Testing a trial state with one node for a sum of exponentials

(a) A particle in three dimensions has H = −∇² + V with V = −60e^(−r) − 2e^(−3r) (ħ²/2m = 1). E₀ < E₁ < … are its levels among s states. On u = rψ, with u(0) = 0, H acts as −u″ + Vu. Put z = 1 − e^(−r) ∈ (0, 1), so that z′ = 1 − z and V = −62 + 66z − 6z² + 2z³. The state u = (z − 3/8)φ with φ = z e^(−2r) has as many nodes as the eigenfunction of E₁, and mean energy C. Prove or refute the claim E₁ ≤ C.
(b) As in (a), with V = −60e^(−r) − 10e^(−3r) (which becomes −70 + 90z − 30z² + 10z³), u = (z − 7/20)φ in place of (z − 3/8)φ and φ = z e^(−3r).

Bounds are rounded outwards (lower ones down, upper ones up), and C is rounded towards E₁. Gaps and percentages come from the rounded numbers as printed.

(a) The variational principle covers the trial state only if it is orthogonal to the exact lowest state. Here u′/φ = −3/(8z) + 25/8 − 4z. Averaging over the normalized φ², ⟨zⁿ⁺¹⟩/⟨zⁿ⟩ = (n + 3)/(n + 7), so ⟨1/z²⟩ = 15, ⟨1/z⟩ = 3, ⟨z⟩ = 3/7, ⟨z²⟩ = 3/14, ⟨z³⟩ = 5/42, ⟨z⁴⟩ = 1/14 and ⟨z⁵⟩ = 1/22. Then
  norm = ⟨9/64 − 3z/4 + z²⟩ = 9/64 − 9/28 + 3/14 = 15/448
  kinetic = ⟨9/(64z²) − 75/(32z) + 817/64 − 25z + 16z²⟩ = 135/64 − 225/32 + 817/64 − 75/7 + 24/7 = 125/224
  potential = ⟨−279/32 + 1785z/32 − 3595z²/32 + 2265z³/32 − 15z⁴/2 + 2z⁵⟩ = −279/32 + 765/32 − 10785/448 + 3775/448 − 15/28 + 1/11 = −2229/2464
so C = (125/224 − 2229/2464)/(15/448) = −1708/165 > −10.4.

Let ξ = P exp(−∫W dr) have one node. States that vanish at ξ's node form a subspace of codimension one, on which Barta's argument works on each side, so E₁ ≥ inf U with U = Hξ/ξ = V + W′ − W² + (2WP′ − P″)/P. W is chosen to cancel the pole, and primes mean d/dr. Take P = z − 2/5 and W = 5z − 1/z. Then
  2WP′ − P″ = −2/z + 3 + 9z − 10z² = (5/z + 5 − 10z)(z − 2/5)
  V + W′ − W² = −1/z − 47 + 61z − 31z² + 2z³
  U = 4/z − 42 + 51z − 31z² + 2z³
  z(U + 33/2) = 4 − 51z/2 + 51z² − 31z³ + 2z⁴ = (z − 3/8)²[(1 − z)(55/2 − 2z) + 871/928] + (9/58)(z − 7/96)² ≥ 0
so E₁ ≥ −33/2 = −16.5.

A second Ritz value is always an upper bound. Take φ = z e^(−3r/2) and the orthogonal χ = (z − 1/2)φ. Matrix elements are taken as (g, Hh) = ∫(g′h′ + Vgh). Averaging over the normalized φ², ⟨zⁿ⁺¹⟩/⟨zⁿ⟩ = (n + 3)/(n + 6), so ⟨1/z²⟩ = 10, ⟨1/z⟩ = 5/2, ⟨z⟩ = 1/2, ⟨z²⟩ = 2/7, ⟨z³⟩ = 5/28, ⟨z⁴⟩ = 5/42 and ⟨z⁵⟩ = 1/12. Then
  (φ, Hφ) = ⟨1/z² − 5/z − 223/4 + 66z − 6z² + 2z³⟩ = 10 − 25/2 − 223/4 + 33 − 12/7 + 5/14 = −745/28
  (φ, Hχ) = ⟨−1/(2z²) + 9/(2z) + 155/8 − 345z/4 + 69z² − 7z³ + 2z⁴⟩ = −5 + 45/4 + 155/8 − 345/8 + 138/7 − 5/4 + 5/21 = 101/84
  (χ, Hχ) = ⟨1/(4z²) − 13/(4z) − 23/16 + 223z/4 − 469z²/4 + 145z³/2 − 8z⁴ + 2z⁵⟩ = 5/2 − 65/8 − 23/16 + 223/8 − 67/2 + 725/56 − 20/21 + 1/6 = −59/112
  ‖χ‖² = ⟨1/4 − z + z²⟩ = 1/4 − 1/2 + 2/7 = 1/28
The Ritz values solve (E + 745/28)(E + 59/4) = 10201/252, so E₀ ≤ −579/28 − √((83/14)² + 10201/252) < −29.3 and E₁ ≤ −579/28 + √((83/14)² + 10201/252) < −11.9. That is less than C, so the claim is true here.

So −16.5 ≤ E₁ ≤ −11.9, a gap of 29% of the spacing E₁ − E₀ (15.9). Numerically (uncertified) E₁ ≈ −14.48. On the same scale the lower bound misses it by 13%, and the upper by 16%.

(b) Here u′/φ = −7/(20z) + 17/5 − 5z. Averaging over the normalized φ², ⟨zⁿ⁺¹⟩/⟨zⁿ⟩ = (n + 3)/(n + 9), so ⟨1/z²⟩ = 28, ⟨1/z⟩ = 4, ⟨z⟩ = 1/3, ⟨z²⟩ = 2/15, ⟨z³⟩ = 2/33, ⟨z⁴⟩ = 1/33 and ⟨z⁵⟩ = 7/429. Then
  norm = ⟨49/400 − 7z/10 + z²⟩ = 49/400 − 7/30 + 2/15 = 9/400
  kinetic = ⟨49/(400z²) − 119/(50z) + 753/50 − 34z + 25z²⟩ = 343/100 − 238/25 + 753/50 − 34/3 + 10/3 = 97/100
  potential = ⟨−343/40 + 2401z/40 − 5467z²/40 + 4489z³/40 − 37z⁴ + 10z⁵⟩ = −343/40 + 2401/120 − 5467/300 + 4489/660 − 37/33 + 70/429 = −20303/21450
so C = (97/100 − 20303/21450)/(9/400) = 4028/3861 > 1.0.

Take P = z − 3/8 and W = −255/(256z) + 49z/8 − z². Then
  2WP′ − P″ = −255/(128z) + 383/128 + 45z/4 − 57z²/4 + 2z³ = (85/(16z) + 99/16 − 27z/2 + 2z²)(z − 3/8)
  V + W′ − W² = 255/(65536z²) − 255/(256z) − 52913/1024 + 10225z/128 − 4193z²/64 + 89z³/4 − z⁴
  U = 255/(65536z²) + 1105/(256z) − 46577/1024 + 8497z/128 − 4065z²/64 + 89z³/4 − z⁴
  z²(U + 137/8) = 255/65536 + 1105z/256 − 29041z²/1024 + 8497z³/128 − 4065z⁴/64 + 89z⁵/4 − z⁶ = z(1 − z)[(z − 5/12)²[(1 − z)(233/12 − z) + 703/192] + 2(z − 1/3)² + (11/768 − 13z/1728)] + 75z/1024 + 255/65536 ≥ 0
so E₁ ≥ −137/8 > −17.2.

Take φ = z e^(−3r/2) and the orthogonal χ = (z − 1/2)φ. Averaging over the normalized φ², ⟨zⁿ⁺¹⟩/⟨zⁿ⟩ = (n + 3)/(n + 6), so ⟨1/z²⟩ = 10, ⟨1/z⟩ = 5/2, ⟨z⟩ = 1/2, ⟨z²⟩ = 2/7, ⟨z³⟩ = 5/28, ⟨z⁴⟩ = 5/42 and ⟨z⁵⟩ = 1/12. Then
  (φ, Hφ) = ⟨1/z² − 5/z − 255/4 + 90z − 30z² + 10z³⟩ = 10 − 25/2 − 255/4 + 45 − 60/7 + 25/14 = −785/28
  (φ, Hχ) = ⟨−1/(2z²) + 9/(2z) + 187/8 − 425z/4 + 105z² − 35z³ + 10z⁴⟩ = −5 + 45/4 + 187/8 − 425/8 + 30 − 25/4 + 25/21 = 121/84
  (χ, Hχ) = ⟨1/(4z²) − 13/(4z) − 55/16 + 279z/4 − 621z²/4 + 245z³/2 − 40z⁴ + 10z⁵⟩ = 5/2 − 65/8 − 55/16 + 279/8 − 621/14 + 175/8 − 100/21 + 5/6 = −67/112
  ‖χ‖² = ⟨1/4 − z + z²⟩ = 1/4 − 1/2 + 2/7 = 1/28
The Ritz values solve (E + 785/28)(E + 67/4) = 14641/252, so E₀ ≤ −627/28 − √((79/14)² + 14641/252) < −31.8 and E₁ ≤ −627/28 + √((79/14)² + 14641/252) < −12.9. That is less than C, so the claim is true here.

So −17.2 ≤ E₁ ≤ −12.9, a gap of 25% of the spacing E₁ − E₀ (17.3). Numerically (uncertified) E₁ ≈ −15.43. On the same scale the lower bound misses it by 10%, and the upper by 15%.